Gap of a valence-bond solid of spins 3/2, 1 and 2

An infinite chain repeats the sites A, B, C, D, E, F, of spins 3/2, 1, 3/2, 3/2, 3/2, 2. H = Σhᵢ has P(5/2) on AB, 2P(5/2) on BC, P(2) + P(3) on CD, 2P(3) on DE, 3P(5/2) + 3P(7/2) on EF and 2P(5/2) + 2P(7/2) on FA, where P(J) projects two neighbours on total spin J. Bound the bulk gap Δ.

All bounds are rounded outwards (lower ones down, upper ones up). The percentage width comes from the printed bounds, as does the percentage after “at least”, which is rounded down.

The ground state Ω has n = 1, 1, 2, 1, 2, 2 spin-½ singlets on AB, BC, CD, DE, EF, FA, which caps J at 3/2, 3/2, 1, 2, 3/2, 3/2, and is unique by the AKLT argument. With x = Sᵢ·Sᵢ₊₁:
AB: J = 1/2, 3/2, 5/2 has x = −5/2, −1, 3/2, so h = (2x + 5)(x + 1)/20
BC: J = 1/2, 3/2, 5/2 has x = −5/2, −1, 3/2, so h = (2x + 5)(x + 1)/10
CD: J = 0, 1, 2, 3 has x = −15/4, −11/4, −3/4, 9/4, so h = −(4x + 15)(4x + 11)(x − 3)/360
DE: J = 0, 1, 2, 3 has x = −15/4, −11/4, −3/4, 9/4, so h = (4x + 15)(4x + 11)(4x + 3)/2880
EF: J = 1/2, 3/2, 5/2, 7/2 has x = −9/2, −3, −1/2, 3, so h = −(2x + 9)(x + 3)(x − 4)/30
FA: J = 1/2, 3/2, 5/2, 7/2 has x = −9/2, −3, −1/2, 3, so h = −(2x + 9)(x + 3)(x − 4)/45

Upper bounds. The single mode ΣuᵢSᵢᶻΩ is orthogonal to Ω. Sᵢᶻ raises a bond's total spin J by at most 1, so the bond costs K|uᵢ − uᵢ₊₁|², with K the product of the top J's probability, the mean squared matrix element and the first penalty. Correlations are ⟨SᵢᶻSⱼᶻ⟩ = (Sᵢ+1)(Sⱼ+1)/3 times −n/(n+2) for each bond between.
bond | J: probability | squared element | K | −n/(n+2)
AB | 1/2: 4/9, 3/2: 5/9 | 3/2 → 5/2: 3/10 | 1/6 | −1/3
BC | 1/2: 4/9, 3/2: 5/9 | 3/2 → 5/2: 3/10 | 1/3 | −1/3
CD | 0: 3/8, 1: 5/8 | 1 → 2: 2/3 | 5/12 | −1/2
DE | 0: 1/6, 1: 5/12, 2: 5/12 | 2 → 3: 7/20 | 7/24 | −1/3
EF | 1/2: 1/2, 3/2: 1/2 | 3/2 → 5/2: 7/10 | 21/20 | −1/2
FA | 1/2: 1/2, 3/2: 1/2 | 3/2 → 5/2: 7/10 | 7/10 | −1/2
For uᵢ = (−1)ⁱ a cell has energy 71/6 and squared norm 3295/129, so Δ ≤ 3053/6590. Multiplying uᵢ by 2, 2, 1, 2, 1, 0 on A, B, C, D, E, F changes these to 1907/120 and 51289/1290, so Δ ≤ 0.400. Optimizing a plane wave that alters Ω's matrix-product tensors on 1, 2, 3 sites (22, 81, 296 parameters, 0.3 s) gives Δ ≤ 0.387, 0.351, 0.348 at a phase per cell of 0. On 2 sites, waves with Sᶻ = 0, 1, 2 give 0.351, 0.351, 0.906.

On three sites the penalized spins of the two bonds overlap by 6j symbols. The lowest sectors of h₁ + h₂ with several states in which both bonds can be penalized:
sites | total spin | bond spins | overlaps | least nonzero level
ABC | 1 | 5/2 × 5/2 | [[1/10]] | 50E² − 150E + 99 = 0, E = (15 − 3√3)/10
ABC | 2 | 5/2 × 5/2 | [[3/10]] | 50E² − 150E + 91 = 0, E = (15 − √43)/10
ABC | 3 | 5/2 × 5/2 | [[3/5]] | 25E² − 75E + 32 = 0, E = (15 − √97)/10
BCD | 1 | 5/2 × 2 | [[√5/10]] | 10E² − 30E + 19 = 0, E = (15 − √35)/10
BCD | 2 | 5/2 × 2,3 | [[√35/10,√2/10]] | (E − 1)(50E² − 150E + 63) = 0, E = (15 − 3√11)/10
BCD | 3 | 5/2 × 2,3 | [[2√5/5,√5/5]] | 1
CDE | 3/2 | 2,3 × 3 | [[√35/20], [1/20]] | (E − 1)(50E² − 150E + 91) = 0, E = (15 − √43)/10
CDE | 5/2 | 2,3 × 3 | [[√10/5], [1/5]] | (E − 1)(25E² − 75E + 28) = 0, E = (15 − √113)/10
CDE | 7/2 | 2,3 × 3 | [[√3/2], [1/2]] | 1
DEF | 1 | 3 × 5/2 | [[√2/10]] | 25E² − 125E + 147 = 0, E = (25 − √37)/10
DEF | 2 | 3 × 5/2,7/2 | [[3√21/35,√7/35]] | 7/5
DEF | 3 | 3 × 5/2,7/2 | [[9√7/35,√70/35]] | (E − 3)(25E² − 125E + 72) = 0, E = (25 − √337)/10
EFA | 1 | 5/2 × 5/2 | [[3/10]] | 50E² − 250E + 273 = 0, E = (25 − √79)/10
EFA | 2 | 5/2,7/2 × 5/2,7/2 | [[47/70,4√3/35], [4√3/35,1/35]] | 1250E⁴ − 12500E³ + 42275E² − 55125E + 21168 = 0, E = 0.6492
EFA | 3 | 5/2,7/2 × 5/2,7/2 | [[23/35,6√10/35], [6√10/35,1/7]] | 9/5
FAB | 3/2 | 5/2 × 5/2 | [[3/10]] | 50E² − 150E + 91 = 0, E = (15 − √43)/10
FAB | 5/2 | 5/2,7/2 × 5/2 | [[6√14/35], [1/√35]] | (E − 2)(25E² − 75E + 28) = 0, E = (15 − √113)/10
FAB | 7/2 | 5/2,7/2 × 5/2 | [[3√105/35], [2√70/35]] | 2
Over all sectors, listed or not, the nonzero levels are at least 0.5151 on ABC; 0.505 on BCD; 0.4369 on CDE and FAB; 0.6642 on DEF; 0.6491 on EFA. As H² ≥ Σ(hᵢ + hᵢ₊₁)² − Σhᵢ², and h² is at most its largest weight times h, H² ≥ γH holds with γ, set by EF, equal to 0.6642 + 0.6491 − 3, which is not positive.

Lower bounds. Let εₘ be the least nonzero level of m consecutive terms with open ends. Terms more than 1 apart commute, so their products are ≥ 0, and ‖h‖ ≤ 3. Squaring the block and adding its translates, as Knabe did, then gives Δ ≥ (mεₘ − 3)/(m − 1), which no length below makes positive. Gosset and Mozgunov's weights j(m + 1 − j) on the terms give (28/27)(ε₆ − 9/28) at m = 6. More flexibly, a semidefinite program makes Σᵢⱼhᵢhⱼ/(m − |i − j|) − γΣhᵢ/m + Y⊗1 − 1⊗Y ≥ 0 on the block, where Y acts on the excited states of m − 1 terms, within each total spin. Over all translates Y cancels and only distant products are missing, so H² ≥ γH and Δ ≥ γ.
m | largest matrix | εₘ ≥ | its total spin and sites | Gosset–Mozgunov | unknowns in Y | γ | seconds
2 | 4 | 0.4369 | 5/2, CDE | none | 9 | fails (≈ −0.60) | 0.07
3 | 12 | 0.4071 | 5/2, BCDE | none | 96 | 0.218 | 0.4
4 | 40 | 0.3844 | 3, ABCDE | none | 1030 | 0.336 | 2
5 | 110 | 0.3730 | 3, FABCDE | none | – | not run | 0.4
6 | 451 | 0.3715 | 5/2, EFABCDE | 0.0519 | – | not run | 3

What mattered at m = 4. Each version of that inequality is limited by a worst block state (uncertified), whose products at distance 0, 1, … add up to about the best γ, in units of its energy. With Y = 0 it has 17, 27, 33, 23% of its energy on successive terms, whereas Y forces equal shares, on average over where the block starts.
version | % of its energy in the leading parts of h | products by distance | γ
Y = 0 | FA(5/2): 32, EF(5/2): 26, AB(5/2): 23, DE(3): 17, the rest: 2 | 2.0453, −2.2651, 0.2542, 0.0044 | 0.0387
no products beyond distance 1 | FA(5/2): 19, CD(2): 18, AB(5/2): 18, EF(5/2): 17, the rest: 28 | 1.821, −1.822 | none
full | CD(2): 30, AB(5/2): 25, FA(5/2): 13, DE(3): 12, the rest: 20 | 1.536, −1.338, 0.134, 0.005 | 0.336

So 0.336 ≤ Δ ≤ 0.348, a width of 3.4% of the upper bound. The bound from the best explicit u above is too high by at least 14%.